Bottom of the lowest band, from local energies, in a triclinic lattice with space group P1

A particle in the infinite continuum has H = −∇² + V, where

V = 0.2 C₁ − 0.2 C₂ − 0.2 C₃ + 0.2 C₄
C₁ = cos x
C₂ = cos y
C₃ = sin z
C₄ = sin(x − y)

The coordinates are the phases bᵢ·r of the cell's reciprocal basis, so ∇² = ∂x² + 0.5∂x∂y + 0.25∂x∂z + 1.25∂y² + 0.75∂y∂z + 1.5∂z², with energies in units of ħ²b₁²/2m. Reciprocal vectors G = (h, j, l) have integer entries, and |G|² = h² + 0.5hj + 0.25hl + 1.25j² + 0.75jl + 1.5l². Bound the least energy E₀, which is measured from V's mean.

Bounds and percentage ranges are rounded outwards (lower limits down, upper ones up). Percentages come from the printed numbers.

Term by term V ≥ −(0.2×1 + 0.2×1 + 0.2×1 + 0.2×1) = −0.8, and subdividing the cell proves V ≥ v = −0.72. To improve on E₀ ≥ −0.72, write H = (∇ + ∇S)†·(∇ + ∇S) + ε, with S real and periodic. Here ε = V + ∇²S − |∇S|² is the local energy of exp(−S). The first term is nonnegative and annihilates exp(−S), so min ε ≤ E₀ ≤ max ε (Barta).

Build S from C₁, C₂, C₃ and C₄. Each symmetrized wave C below has −∇²C = tC, so its coefficient in ∇Cᵢ·∇Cⱼ is that in CᵢCⱼ times (tᵢ + tⱼ − t)/2.

wave | t | size at most
C₁ | 1 | 1
C₂ | 1.25 | 1
C₃ | 1.5 | 1
C₄ | 1.75 | 1
C₅ = sin x | 1 | 1
C₆ = sin y | 1.25 | 1
C₇ = cos(x − y) | 1.75 | 1
C₈ = sin(y − z) | 2 | 1
C₉ = sin(x − z) | 2.25 | 1
C₁₀ = cos(x + y) | 2.75 | 1
C₁₁ = sin(x + z) | 2.75 | 1
C₁₂ = cos(x − y + z) | 2.75 | 1
C₁₃ = sin(y + z) | 3.5 | 1
C₁₄ = cos(x − y − z) | 3.75 | 1
C₁₅ = cos 2x | 4 | 1
C₁₆ = sin(2x − y) | 4.25 | 1
C₁₇ = sin(x − 2y) | 5 | 1
C₁₈ = cos 2y | 5 | 1
C₁₉ = cos 2z | 6 | 1
C₂₀ = cos(2x − 2y) | 7 | 1

C₁² = 1/2 + (1/2) C₁₅, so |∇C₁|² = 1/2 − (1/2) C₁₅
C₁C₂ = (1/2) C₇ + (1/2) C₁₀, so ∇C₁·∇C₂ = (1/8) C₇ − (1/8) C₁₀
C₁C₃ = −(1/2) C₉ + (1/2) C₁₁, so ∇C₁·∇C₃ = −(1/16) C₉ − (1/16) C₁₁
C₁C₄ = −(1/2) C₆ + (1/2) C₁₆, so ∇C₁·∇C₄ = −(3/8) C₆ − (3/8) C₁₆
C₂² = 1/2 + (1/2) C₁₈, so |∇C₂|² = 5/8 − (5/8) C₁₈
C₂C₃ = −(1/2) C₈ + (1/2) C₁₃, so ∇C₂·∇C₃ = −(3/16) C₈ − (3/16) C₁₃
C₂C₄ = (1/2) C₅ + (1/2) C₁₇, so ∇C₂·∇C₄ = (1/2) C₅ − (1/2) C₁₇
C₃² = 1/2 − (1/2) C₁₉, so |∇C₃|² = 3/4 + (3/4) C₁₉
C₃C₄ = −(1/2) C₁₂ + (1/2) C₁₄, so ∇C₃·∇C₄ = −(1/8) C₁₂ − (1/8) C₁₄
C₄² = 1/2 − (1/2) C₂₀, so |∇C₄|² = 7/8 + (7/8) C₂₀

For S = s₁C₁ + s₂C₂ + s₃C₃ + s₄C₄, ε has mean −0.5 s₁² − 0.625 s₂² − 0.75 s₃² − 0.875 s₄², and its terms include C₁ times 0.2 − s₁, C₂ times −0.2 − 1.25 s₂, C₃ times −0.2 − 1.5 s₃ and C₄ times 0.2 − 1.75 s₄.

The coefficients 0.2, −0.16, −2/15 and 4/35 would make ∇²S cancel V. Tuned for a term-by-term estimate, S = 0.2 C₁ − 0.16 C₂ − 0.13 C₃ + 0.11 C₄ gives
ε = −0.0592625 − 0.005 C₃ + 0.0075 C₄ + 0.0176 C₅ + 0.0165 C₆ + 0.008 C₇ + 0.0078 C₈ − 0.00325 C₉ − 0.008 C₁₀ − 0.00325 C₁₁ − 0.003575 C₁₂ + 0.0078 C₁₃ − 0.003575 C₁₄ + 0.02 C₁₅ + 0.0165 C₁₆ − 0.0176 C₁₇ + 0.016 C₁₈ − 0.012675 C₁₉ − 0.0105875 C₂₀.
The waves add up to at most 0.18522 in size, so E₀ ≥ −0.2445.

Tuned for the true minimum, S = 0.16 C₁ − 0.12 C₂ − 0.12 C₃ + 0.11 C₄ gives
ε = −0.0431875 + 0.04 C₁ − 0.05 C₂ − 0.02 C₃ + 0.0075 C₄ + 0.0132 C₅ + 0.0132 C₆ + 0.0048 C₇ + 0.0054 C₈ − 0.0024 C₉ − 0.0048 C₁₀ − 0.0024 C₁₁ − 0.0033 C₁₂ + 0.0054 C₁₃ − 0.0033 C₁₄ + 0.0128 C₁₅ + 0.0132 C₁₆ − 0.0132 C₁₇ + 0.009 C₁₈ − 0.0108 C₁₉ − 0.0105875 C₂₀.
At (3π/2, 3π/2, 0), ε ≈ −0.1422, and subdivision proves −0.1567 ≤ ε ≤ 0.108 everywhere.

Since min ε is concave in S, it can be maximized numerically, and then proved by subdivision. The listed waves join S in order of their terms' sizes in the last ε above. The shortfall is measured from the upper end of −0.06046 ≤ E₀ ≤ −0.06045, which Ritz's method and a Schur complement give in 465 fully symmetric functions (the ground state is positive, so it has that symmetry).

waves in S | rounded coefficients of C₁, C₂, C₃, C₄ | E₀ ≥ | relative shortfall | time
C₁, C₂, C₃ and C₄ | 0.16, −0.12, −0.12, 0.11 | −0.1558 | 158% | 0.1 s
+ C₅, C₆ | 0.17, −0.14, −0.12, 0.10 | −0.1387 | 129% | 0.1 s
+ C₁₅, C₁₆, C₁₇ | 0.20, −0.14, −0.12, 0.11 | −0.1163 | 92% | 0.1 s
+ C₈, C₁₃, C₁₈, C₁₉, C₂₀ | 0.19, −0.16, −0.13, 0.11 | −0.0782 | 29% | 0.2 s
+ C₇, C₉, C₁₀, C₁₁, C₁₂, C₁₄ | 0.19, −0.16, −0.13, 0.11 | −0.0709 | 17% | 0.4 s
+ 20 more from the previous row's ε | 0.20, −0.16, −0.13, 0.11 | −0.0667 | 10% | 1.1 s

Add one wave to C₁, C₂, C₃ and C₄ and optimize again, for six of the 16 others. C₅ with a rounded coefficient of 0.013 gives E₀ ≥ −0.1456 (removing 11% of the shortfall), C₆ with 0.0048 gives −0.1526 (3.4%), C₁₅ with 0.0076 gives −0.1351 (22%), C₁₆ with 0.0017 gives −0.1526 (3.4%), C₁₇ with −0.0029 gives −0.1453 (11%) and C₁₉ with −0.0028 gives −0.1419 (15%).

Second-order perturbation theory gives −0.2²×(1/2)/1 − 0.2²×(1/2)/1.25 − 0.2²×(1/2)/1.5 − 0.2²×(1/2)/1.75 ≈ −0.06076, which is provably too low, by 0.49% to 0.52% of |E₀|.